Is there a gap in a chain of 4 species with biased exchange?

Each site of an infinite chain has the states |0⟩, |1⟩, |2⟩, |3⟩, and H = Σhᵢ, where hᵢ acts on 2 consecutive sites as P₁ + P₂ + P₃ + P₄, with orthogonal projectors on
P₁: |03⟩ − 4|30⟩
P₂: |12⟩ − 2|21⟩
P₃: |13⟩ − 4|31⟩
P₄: |23⟩ − 3|32⟩
Bound Δ, the infimum of the positive spectrum over all finite defects and domain walls between zero-energy states.

All bounds are rounded outwards (lower ones down, upper ones up). The percentage after “at least” comes from the printed bounds, and is rounded down.

The moves conserve the counts N(1), N(2) and N(3). Up to period 3, the repeating patterns on which no term acts are 0, 1, 2, 3, 01, 02, 001, 002, 011 and 022.

Upper bounds. H maps a finite defect in such patterns only to other shapes and positions of it, and any positive level among these is at least Δ (z is the Bloch phase per step, tried at ±1). A search of hundreds of defects for low levels gave these examples:
- …000 3 000… only hops, in steps of 1. On it 17H = 17 − 4z − 4z⁻¹. At z = 1 this is 9/17.
- …222 3 222… only hops, in steps of 1. On it 10H = 10 − 3z − 3z⁻¹. At z = 1 this is 2/5.
- …111 2 111… only hops, in steps of 1. On it 5H = 5 − 2z − 2z⁻¹. At z = 1 this is 1/5.

On 3 sites, h₁+h₂ splits the strings on which it acts into connected classes:
003 030 300 (and 5 more with this spectrum): [[1,−4,0], [−4,17,−4], [0,−4,16]]/17, eigenvalues 0, 13/17, 21/17
012 021 (and 1 more with this spectrum): [[1,−2], [−2,4]]/5, eigenvalues 0, 1
023 032 302: [[17,−51,0], [−51,163,−40], [0,−40,160]]/170, characteristic polynomial x(170x² − 340x + 161), eigenvalues 0, 0.770, 1.23
112 121 211 (and 1 more with this spectrum): [[1,−2,0], [−2,5,−2], [0,−2,4]]/5, eigenvalues 0, 3/5, 7/5
123 132 213 231 312 321: [[51,−51,−68,0,0,0], [−51,163,0,0,−40,0], [−68,0,146,−40,0,0], [0,0,−40,177,0,−51], [0,−40,0,0,194,−68], [0,0,0,−51,−68,289]]/170, characteristic polynomial x(x − 2)(425x² − 850x + 399)², eigenvalues 0, (85 − √442)/85 (×2), (85 + √442)/85 (×2), 2
203 230 320: [[10,−40,0], [−40,177,−51], [0,−51,153]]/170, characteristic polynomial x(85x² − 170x + 77), eigenvalues 0, (85 − 2√170)/85, (85 + 2√170)/85
223 232 322 (and 1 more with this spectrum): [[1,−3,0], [−3,10,−3], [0,−3,9]]/10, eigenvalues 0, 7/10, 13/10

Lower bounds. Let εₘ be the least nonzero level of m consecutive terms with open ends. Terms more than 1 apart commute, so their products are ≥ 0, and ‖h‖ ≤ 1. Squaring the block and adding its translates, as Knabe did, then gives Δ ≥ (mεₘ − 1)/(m − 1). A semidefinite program also finds a γ for which H² − γH splits into positive m-term pieces and positive distant products, so Δ ≥ γ.
m | largest matrix | εₘ ≥ | in the class of | Knabe | unknowns in the program | γ | seconds
2 | 6 | 3/5 | 112 | 1/5 | 4 | 0.200000 | 0.06
3 | 12 | 0.4343 | 1112 | 0.151 | – | not run | 0.04
4 | 30 | 0.3527 | 11112 | 0.136 | – | not run | 0.1
5 | 90 | 0.3071 | 111112 | 0.133 | – | not run | 0.3
6 | 210 | 0.2792 | 1111112 | 0.135 | – | not run | 1

A short certificate, checked exactly, is M = {h₁,h₂} + ΣᵢΣ_P aᵢ(P) Pᵢ ≥ 0, where h = ΣP:
projector | a₁, a₂ | 1 − Σa
P₁, P₃, P₄ | 1/2, 3/10 | 1/5
P₂ | 2/5, 2/5 | 1/5
The anticommutators have total weight 1 at distance 1, as in H², and farther terms commute and have products ≥ 0. So the translates of M add up to at most H² − (1/5)H, and Δ ≥ 1/5. On each class of connected states on which a term acts, M is
003 030 300 (and 5 more with this spectrum): [[51,−244,160], [−244,1221,−980], [160,−980,1360]]/2890, eigenvalues 0, 0.112, 0.799
012 021 (and 1 more with this spectrum): [[2,−4], [−4,8]]/25, eigenvalues 0, 2/5
023 032 302: [[51,−183,120], [−183,689,−560], [120,−560,800]]/1700, characteristic polynomial x(57800x² − 52360x + 5313), eigenvalues 0, 0.116, 0.789
112 121 211 (and 1 more with this spectrum): [[2,−6,4], [−6,18,−12], [4,−12,8]]/25, eigenvalues 0 (×2), 28/25
123 132 213 231 312 321: [[255,−285,−380,160,120,0], [−285,689,204,0,−640,160], [−380,204,734,−480,0,120], [160,0,−480,885,204,−1143], [120,−640,0,204,1576,−1524], [0,160,120,−1143,−1524,3757]]/1700, eigenvalues 0, 0.0780, 0.102, 0.754, 0.821, …
203 230 320: [[6,−32,24], [−32,177,−147], [24,−147,153]]/340, characteristic polynomial x(28900x² − 28560x + 1463), eigenvalues 0, 0.0542, 0.934
223 232 322 (and 1 more with this spectrum): [[3,−12,9], [−12,50,−42], [9,−42,45]]/100, characteristic polynomial x(5000x² − 4900x + 273), eigenvalues 0, 0.0593, 0.921

The certificate meets the last defect's level, so Δ = 1/5 exactly. The level ε₆ exceeds Δ by at least 39%.